Anticommuting sets for a compass model in a field on a hexagon

Each site has a spin ½ with Pauli matrices X, Y, Z, and a string is a product of these. Enclose the lowest eigenvalue E₀ of
  (a) H = −X₁X₂ − Z₁Z₆ − Z₂Z₃ − X₃X₄ − Z₄Z₅ − X₅X₆ − 2Y₁ − 2Y₂ − 2Y₃ − 2Y₄ − 2Y₅ − 2Y₆
  (b) H = −X₁X₂ − Z₁Z₆ − Z₂Z₃ − X₃X₄ − Z₄Z₅ − X₅X₆ − Z₁ − Z₂ − Z₃ − Z₄ − Z₅ − Z₆

Bounds are rounded outwards (lower ones down, upper ones up). Percentages come from the rounded numbers as printed.

(a) Giving each term its own lowest eigenvalue, E₀ ≥ −18. These terms anticommute:
  X₁X₂ with Z₁Z₆, Z₂Z₃, Y₁, Y₂
  Z₁Z₆ with X₅X₆, Y₁, Y₆
  Z₂Z₃ with X₃X₄, Y₂, Y₃
  X₃X₄ with Z₄Z₅, Y₃, Y₄
  Z₄Z₅ with X₅X₆, Y₄, Y₅
  X₅X₆ with Y₅, Y₆
A sum Σ aP of mutually anticommuting strings squares to Σ a², so it is at least −√(Σ a²). Splitting the terms into such groups,
  −X₁X₂ − 2Y₂ − Z₂Z₃ ≥ −√(1 + 4 + 1) = −√6
  −X₃X₄ − 2Y₄ − Z₄Z₅ ≥ −√(1 + 4 + 1) = −√6
  −X₅X₆ − Z₁Z₆ − 2Y₆ ≥ −√(1 + 1 + 4) = −√6
  −2Y₁ − 2Y₃ − 2Y₅ ≥ −6 (term by term)
and E₀ ≥ −6 − 3√6 ≥ −13.3485.

Putting a = ⟨P⟩ gives Σ⟨P⟩² ≤ 1 on any such set. These inequalities can be added with weights, even where the sets overlap. The weighted sets
  1 × {X₁X₂, Z₂Z₃, Y₂}
  1 × {Z₂Z₃, X₃X₄, Y₃}
  1 × {X₃X₄, Z₄Z₅, Y₄}
  1 × {Z₄Z₅, X₅X₆, Y₅}
  1 × {X₁X₂, Z₁Z₆, Y₁}
  1 × {Z₁Z₆, X₅X₆, Y₆}
add up to 2⟨X₁X₂⟩² + 2⟨Z₁Z₆⟩² + 2⟨Z₂Z₃⟩² + 2⟨X₃X₄⟩² + 2⟨Z₄Z₅⟩² + 2⟨X₅X₆⟩² + ⟨Y₁⟩² + ⟨Y₂⟩² + ⟨Y₃⟩² + ⟨Y₄⟩² + ⟨Y₅⟩² + ⟨Y₆⟩² ≤ 6. By Cauchy–Schwarz, with each squared coupling divided by its coefficient in that sum,
  ⟨H⟩² ≤ 6·(1/2 + 1/2 + 1/2 + 1/2 + 1/2 + 1/2 + 4 + 4 + 4 + 4 + 4 + 4) = 162,
so E₀ ≥ −9√2 ≥ −12.7280.

For an upper bound, take these blocks side by side (unnormalized, with Z = 1 on ↑):
  4|↑↑↑⟩ + 3i|↑↑↓⟩ + 4i|↑↓↑⟩ − 5|↑↓↓⟩ + 5i|↓↑↑⟩ − 4|↓↑↓⟩ − 3|↓↓↑⟩ − 4i|↓↓↓⟩ on sites 1, 2 and 3, with ⟨Y₁⟩ = ⟨Y₃⟩ = 32/33, ⟨Z₁⟩ = ⟨X₃⟩ = 0, ⟨Y₂⟩ = 31/33, ⟨X₁X₂⟩ = ⟨Z₂Z₃⟩ = 8/33
  4|↑↑↑⟩ + 5i|↑↑↓⟩ + 4i|↑↓↑⟩ − 3|↑↓↓⟩ + 3i|↓↑↑⟩ − 4|↓↑↓⟩ − 5|↓↓↑⟩ − 4i|↓↓↓⟩ on sites 4, 5 and 6, with ⟨X₄⟩ = ⟨Z₆⟩ = 0, ⟨Y₄⟩ = ⟨Y₆⟩ = 32/33, ⟨Y₅⟩ = 31/33, ⟨Z₄Z₅⟩ = ⟨X₅X₆⟩ = 8/33
A term's mean is the product of its parts' means in the blocks. This gives ⟨H⟩ = −8/33 − 8/33 − 8/33 − 8/33 − 2·(32/33) − 2·(31/33) − 2·(32/33) − 2·(32/33) − 2·(31/33) − 2·(32/33) = −412/33 ≤ −12.4848.

Hence −12.7280 ≤ E₀ ≤ −12.4848, a gap of 1.9% of the trial energy's depth below the spectrum's mean (at 0). Numerically (uncertified) E₀ ≈ −12.7178, so the upper bound has 96% of the slack.

(b) Term by term, E₀ ≥ −12. These terms anticommute:
  X₁X₂ with Z₁Z₆, Z₂Z₃, Z₁, Z₂
  Z₁Z₆ with X₅X₆
  Z₂Z₃ with X₃X₄
  X₃X₄ with Z₄Z₅, Z₃, Z₄
  Z₄Z₅ with X₅X₆
  X₅X₆ with Z₅, Z₆
Grouping the terms,
  −X₁X₂ − Z₂ ≥ −√(1 + 1) = −√2
  −X₃X₄ − Z₄ ≥ −√(1 + 1) = −√2
  −X₅X₆ − Z₆ ≥ −√(1 + 1) = −√2
  −Z₁ − Z₃ − Z₂Z₃ − Z₅ − Z₄Z₅ − Z₁Z₆ ≥ −6 (term by term)
and E₀ ≥ −6 − 3√2 ≥ −10.2427.

The weighted sets
  1 × {X₁X₂, Z₁}
  1 × {X₁X₂, Z₂}
  1 × {X₁X₂, Z₂Z₃}
  1 × {X₃X₄, Z₃}
  1 × {X₃X₄, Z₄}
  1 × {X₃X₄, Z₄Z₅}
  1 × {X₅X₆, Z₅}
  1 × {X₅X₆, Z₆}
  1 × {Z₁Z₆, X₅X₆}
add up to 3⟨X₁X₂⟩² + ⟨Z₁Z₆⟩² + ⟨Z₂Z₃⟩² + 3⟨X₃X₄⟩² + ⟨Z₄Z₅⟩² + 3⟨X₅X₆⟩² + ⟨Z₁⟩² + ⟨Z₂⟩² + ⟨Z₃⟩² + ⟨Z₄⟩² + ⟨Z₅⟩² + ⟨Z₆⟩² ≤ 9. By Cauchy–Schwarz,
  ⟨H⟩² ≤ 9·(1/3 + 1 + 1 + 1/3 + 1 + 1/3 + 1 + 1 + 1 + 1 + 1 + 1) = 90,
so E₀ ≥ −3√10 ≥ −9.4869.

For an upper bound, take these blocks side by side:
  7|↑↑⟩ + |↓↓⟩ on sites 1 and 2, with ⟨Z₁⟩ = ⟨Z₂⟩ = 24/25, ⟨X₁X₂⟩ = 7/25
  7|↑↑⟩ + |↓↓⟩ on sites 3 and 4, with ⟨Z₃⟩ = ⟨Z₄⟩ = 24/25, ⟨X₃X₄⟩ = 7/25
  7|↑↑⟩ + |↓↓⟩ on sites 5 and 6, with ⟨Z₅⟩ = ⟨Z₆⟩ = 24/25, ⟨X₅X₆⟩ = 7/25
This gives ⟨H⟩ = −7/25 − (24/25)·(24/25) − (24/25)·(24/25) − 7/25 − (24/25)·(24/25) − 7/25 − 24/25 − 24/25 − 24/25 − 24/25 − 24/25 − 24/25 = −9.3648.

Hence −9.4869 ≤ E₀ ≤ −9.3648, a gap of 1.3% of the trial energy's depth below the spectrum's mean (at 0). Numerically E₀ ≈ −9.3730, so the lower bound has 93% of the slack. In the numerical ground state the sets have Σ⟨P⟩² ≈ 1.00, 1.00, 0.94, 1.00, 1.00, 0.94, 1.00, 1.00, 0.94. Equality in the bound would need, among other things, ⟨X₁X₂⟩ ≈ 0.32, ⟨X₃X₄⟩ ≈ 0.32 and ⟨X₅X₆⟩ ≈ 0.32, where that state has 0.25, 0.25 and 0.25.